A dilute two-dimensional Bose gas with one repulsive step

Spinless bosons fill the plane, with ħ = mass = 1 and a pair potential v(r) that is 4 up to r = 1 and 0 beyond. We bound the ground-state energy per particle, e, in the thermodynamic limit, at the densities n = 0.005, n = 10⁻¹², n = 10⁻²¹ and n = 2×10⁻⁴⁶.

Bounds on e are rounded outwards (lower ones down, upper ones up), and the gaps between them come from the printed numbers. Each k² is rounded down.

Solve ∇²f = vf outwards, with I₀(κr) and K₀(κr), κ = √v: κ = 2 gives f′/f = 1.3955 at r = 1. Matching ln(r/a) gives the scattering length a = exp(−1/1.3955) = 0.4884. Energies marked * are in units of the dilute limit, 2πn/|ln na²|.

Dyson's lemma. If −∇²f + vf = k²f has f > 0 and f′ ≥ 0 up to R, then integrating along rays in the other particles' Voronoi cells gives H ≥ k²X/2, where X counts the particles with a neighbour within R. The others form a packing, so their share is at most 2/(√3 nR²) (Thue), and e ≥ k²(1 − share)/2.

From above, take such an f with f′(b) just above 0, scaled to 1 from b on. Its product over pairs has e = (n/2)∫g(v − ½∇²ln f) (Jackson–Feenberg). The bracket is nonnegative, and as f ≤ 1 the pair distribution obeys g ≤ f²/(1 − h)², with h = n∫(1 − f²). So e ≤ e₂/(1 − h)², where e₂ = (n/2)∫(f′² + vf²).

Quantity | n = 0.005 | n = 10⁻¹² | n = 10⁻²¹ | n = 2×10⁻⁴⁶
na² | 0.00119 | 2.39×10⁻¹³ | 2.39×10⁻²² | 4.77×10⁻⁴⁷
R | 21 | 1.5×10⁶ | 4.7×10¹⁰ | 1.1×10²³
k² | 0.00148 | 6.26×10⁻¹⁴ | 3.68×10⁻²³ | 3.11×10⁻⁴⁸
packed share | 0.5237 | 0.5132 | 0.523 | 0.477
e* ≥ | 0.0755 | 0.0704 | 0.0695 | 0.0690
b | 6 | 400000 | 1.5×10¹⁰ | 3×10²²
h | 0.1165 | 0.0188 | 0.0148 | 0.00542
e₂* | 1.4506 | 1.0863 | 1.0414 | 1.0211
e* ≤ | 1.8584 | 1.1284 | 1.0730 | 1.0323

Cells (Lieb–Yngvason). In Neumann cells of side ℓ, keep a share η of the kinetic energy, with gap Δ = ηπ²/(2ℓ²), and turn the rest into UX, with U = (1 − η)k²/2. In the constant state |0⟩ of p particles, let q be the chance that a pair is within R, and q₀ ≤ 1 its value without walls. Then ⟨X⟩ ≥ x = p(q/q₀)(1 − (1 − q₀)^(p−1)), and counting pairs gives ⟨X²⟩/⟨X⟩ ≤ w = min(p, p(p − 1)q[2 + (p − 2)(4q₀ + (p − 3)q)]/x). Since X ≥ X|0⟩⟨0|X/⟨X⟩, the cell's energy Eₚ is at least the smaller root of E² − (Δ + Uw)E + ΔUx, and E₁ = 0. If Eₚ ≥ μp − c up to a p at which Eₚ ≥ μp, superadditivity extends that to all p, and e ≥ μ − c/(nℓ²). The tables show a few p, and their x, w and Eₚ* use unrounded inputs.

n = 0.005: ℓ = 20, R = 7.2, k² = 0.0191 and η = 0.66 give Δ* = 1.74, U* = 0.696 and q = 0.2911. Take μ* = 0.1804.
p | 2 | 3 | 4
x | 0.5823 | 1.391 | 2.264
w | 2.000 | 3.000 | 4.000
Eₚ* | 0.2444 | 0.5080 | 0.7222
Eₚ* − μ*p | −0.1164 | −0.0332 | 0.0006
The worst of all p ≤ 4 is p = 1, so e* ≥ 0.1804 − 0.1804/2, which certifies 0.0902.

n = 10⁻¹²: ℓ = 1.5×10⁶, R = 470000, k² = 6.94×10⁻¹³ and η = 0.43 give Δ* = 4.36, U* = 0.915 and q = 0.2312. Take μ* = 0.3164.
p | 2 | 4 | 6
x | 0.4624 | 2.007 | 3.786
w | 2.000 | 4.000 | 6.000
Eₚ* | 0.3140 | 1.169 | 1.901
Eₚ* − μ*p | −0.3188 | −0.0966 | 0.0026
The worst of all p ≤ 6 is p = 2, so e* ≥ 0.3164 − 0.3188/2.25, which certifies 0.174.

n = 10⁻²¹: ℓ = 4.5×10¹⁰, R = 1.5×10¹⁰, k² = 3.79×10⁻²² and η = 0.31 give Δ* = 5.99, U* = 1.04 and q = 0.2565. Take μ* = 0.4136.
p | 2 | 4 | 6
x | 0.5129 | 2.128 | 3.893
w | 2.000 | 4.000 | 6.000
Eₚ* | 0.4163 | 1.536 | 2.485
Eₚ* − μ*p | −0.4109 | −0.1184 | 0.0034
The worst of all p ≤ 6 is p = 1, so e* ≥ 0.4136 − 0.4136/2.025, which certifies 0.209.

n = 2×10⁻⁴⁶: ℓ = 1.2×10²³, R = 2.9×10²², k² = 4.6×10⁻⁴⁷ and η = 0.35 give Δ* = 10.2, U* = 1.27 and q = 0.1475. Take μ* = 0.4829.
p | 2 | 3 | 6 | 9
x | 0.2951 | 0.8041 | 3.074 | 5.807
w | 2.000 | 3.000 | 6.000 | 9.000
Eₚ* | 0.3071 | 0.7869 | 2.616 | 4.349
Eₚ* − μ*p | −0.6587 | −0.6618 | −0.2814 | 0.0029
The worst of all p ≤ 9 is p = 3, so e* ≥ 0.4829 − 0.6618/2.88, which certifies 0.253.

Result | n = 0.005 | n = 10⁻¹² | n = 10⁻²¹ | n = 2×10⁻⁴⁶
e* ≥, cells reoptimized for Temple's Ux(Δ − Uw)/(Δ − Ux) | 0.0762 | 0.143 | 0.182 | 0.234
best gap/upper bound | 95% | 85% | 81% | 75%